Lattice gas on the trellis lattice, with a hard core, V₃ and V₄

The infinite trellis lattice has sites (0,0), (0,1), repeated with periods (2,0) and (1,2), with metric R² = x² + 3y². Each site has an occupation n = 0 or 1, and H = Σ V nᵢnⱼ, counting each pair once, with couplings labelled by symmetry class. No two particles may form a pair of class 1, 2 or 2′.

class | R² | example | pairs per site
1 | 3 | (0,0) to (0,1) | 1/2
2 | 4 | (1,−1) to (0,0) | 1
2′ | 4 | (0,0) to (2,0) | 1
3 | 7 | (0,0) to (2,1) | 1
4 | 12 | (3,−1) to (0,0) | 1

Bound the least energy per site E₀ at each density θ from 0 to close packing, for (V₃, V₄) = (8, 1), (−1, 1), (2, −1) and (4, −3).

With spatial averages θ = ⟨n⟩ and P = ⟨nᵢnⱼ⟩, the energy per site is E = V₃P₃ + V₄P₄. An inequality that holds in every state of a small cluster can be averaged over all the cluster's symmetry images. That makes it a linear constraint on these moments in any configuration, periodic or not. Below, a, b, c, … are the values on a cluster's sites, in order, and brackets give the classes of their pairs. Coexisting domains of two structures attain the chord between their points (θ, E). Kanamori's method proves a chord to be E₀ by writing E minus the chord as a sum of nonnegative terms.

For (8, 1), E = 8P₃ + P₄. A search of periodic cells suggests these structures, with moments (θ, P₃, P₄):
I: the empty lattice; (0, 0, 0); E = 0
II: particles only where 2x − y ≡ 0 mod 8 (4-site cell); (1/4, 0, 0); E = 0
III: particles only where 2x − y ≡ 0, 1 mod 6 (6-site cell); (1/3, 1/6, 1/3); E = 5/3

Chord I–II is exact, as E = 8P₃ + P₄ ≥ 0.
On the rhombus a (−1,−1), b (1,−1), c (0,0), d (2,0) [ab, ac, bc, bd, cd excluded; ad in class 4], the integer N = a+b+c+d has ⟨N⟩ = 4θ and ⟨N²⟩ = 4θ + 2P₄, so (N−1)(N−2) ≥ 0 gives L₁ = 1 − 4θ + P₄ ≥ 0.
On the rectangle a (0,0), b (2,0), c (0,1), d (2,1) [ab, ac, bd, cd excluded; ad, bc in 3], N = a+b+c+d has ⟨N⟩ = 4θ and ⟨N²⟩ = 4θ + 4P₃, so (N−1)(N−2) ≥ 0 gives L₂ = 1 − 4θ + 2P₃ ≥ 0.
Chord II–III is exact, as E − (20θ − 5) = L₁ + 4L₂ ≥ 0.
On (3,−1), (0,0) [in class 4], L₃ = ⟨a(1−b)⟩ = θ − P₄ ≥ 0.
Also 1/3 − θ = (1/3)L₁ + (1/3)L₃, so III is close-packed.

So at chemical potential μ the ground state has θ = 1/4 for 0 < μ < 20. A linear program at fixed θ also bounds E₀, starting from the range that the one-site moment leaves each term alone (Fréchet's inequalities). The table gives its bound at the θ of II and III as larger clusters are admitted, and the worst gap there, relative to |E| = 5/3 of III.

θ | 1/4 | 1/3 | gap
each term alone (Fréchet) | 0 | 0 | 100%
plus L on ≤ 4 sites | 0 | 5/3 | 0

For (−1, 1), E = −P₃ + P₄. The candidates are:
I: θ = 0, E = 0
IV: particles only at (0,0), (2,1), with periods (4,0), (2,4) (8-site cell); (1/4, 1/4, 0); E = −1/4
III: θ = 1/3, E = 1/6

On a (0,1), b (−2,0), c (1,−1), d (2,0) [cd excluded; ab, da in 3; bc in 4], one of a = b, b = c, c ≠ d, d = a must fail. Their failure rates obey 2(2θ − 2P₃) + (2θ − 2P₄) + (1 − 2θ) ≥ 1, or L₄ = 2θ − 2P₃ − P₄ ≥ 0.
Chord I–IV is exact, as E + θ = (1/2)L₄ + (3/2)P₄ ≥ 0.
Chord IV–III is exact, as E − (5θ − 3/2) = (3/2)L₁ + (1/2)L₄ ≥ 0.
So θ = 1/4 for −1 < μ < 5.

For (2, −1), E = 2P₃ − P₄. The candidates are:
I: θ = 0, E = 0
V: particles only where x + 3y ≡ 0 mod 6 (12-site cell); (1/6, 0, 1/6); E = −1/6
VI: particles only where 2x − y ≡ 0, 7 mod 16 (8-site cell); (1/4, 0, 1/8); E = −1/8
III: θ = 1/3, E = 0

Chord I–V is exact, as E + θ = L₃ + 2P₃ ≥ 0.
On a (−2,0), b (0,0), c (2,0), d (−2,1), e (0,1), f (2,1), g (1,2), add these lines, whose means follow the arrows:
  2g + d − (a + b + c + e + f) → −2θ
  3bd + ae + bf + ce → 6P₃
  −4dg → −4P₄
  2cg − 2bg → 0, in a further class 5, with R² = 13
  ac − df → 0, in a further class 6, with R² = 16
  af − cd → 0, in a further class 7, with R² = 19
Over 25 allowed states the least sum is −1, so L₅ = 1 − 2θ + 6P₃ − 4P₄ ≥ 0.
Chord V–VI is exact, as E − ((1/2)θ − 1/4) = (1/4)L₅ + (1/2)P₃ ≥ 0.
Chord VI–III is exact, as E − ((3/2)θ − 1/2) = (1/4)L₂ + (1/4)L₅ ≥ 0.
So θ = 1/6 for −1 < μ < 1/2 and θ = 1/4 for 1/2 < μ < 3/2.

For (4, −3), E = 4P₃ − 3P₄. The candidates are:
I: θ = 0, E = 0
V: θ = 1/6, E = −1/2
III: θ = 1/3, E = −1/3

Chord I–V is exact, as E + 3θ = 3L₃ + 4P₃ ≥ 0.
Chord V–III is exact, as E − (θ − 2/3) = (1/3)L₃ + (2/3)L₅ ≥ 0.
So θ = 1/6 for −3 < μ < 1.

The searches whose results were kept took 0.1 s, with candidate clusters and inequalities already listed.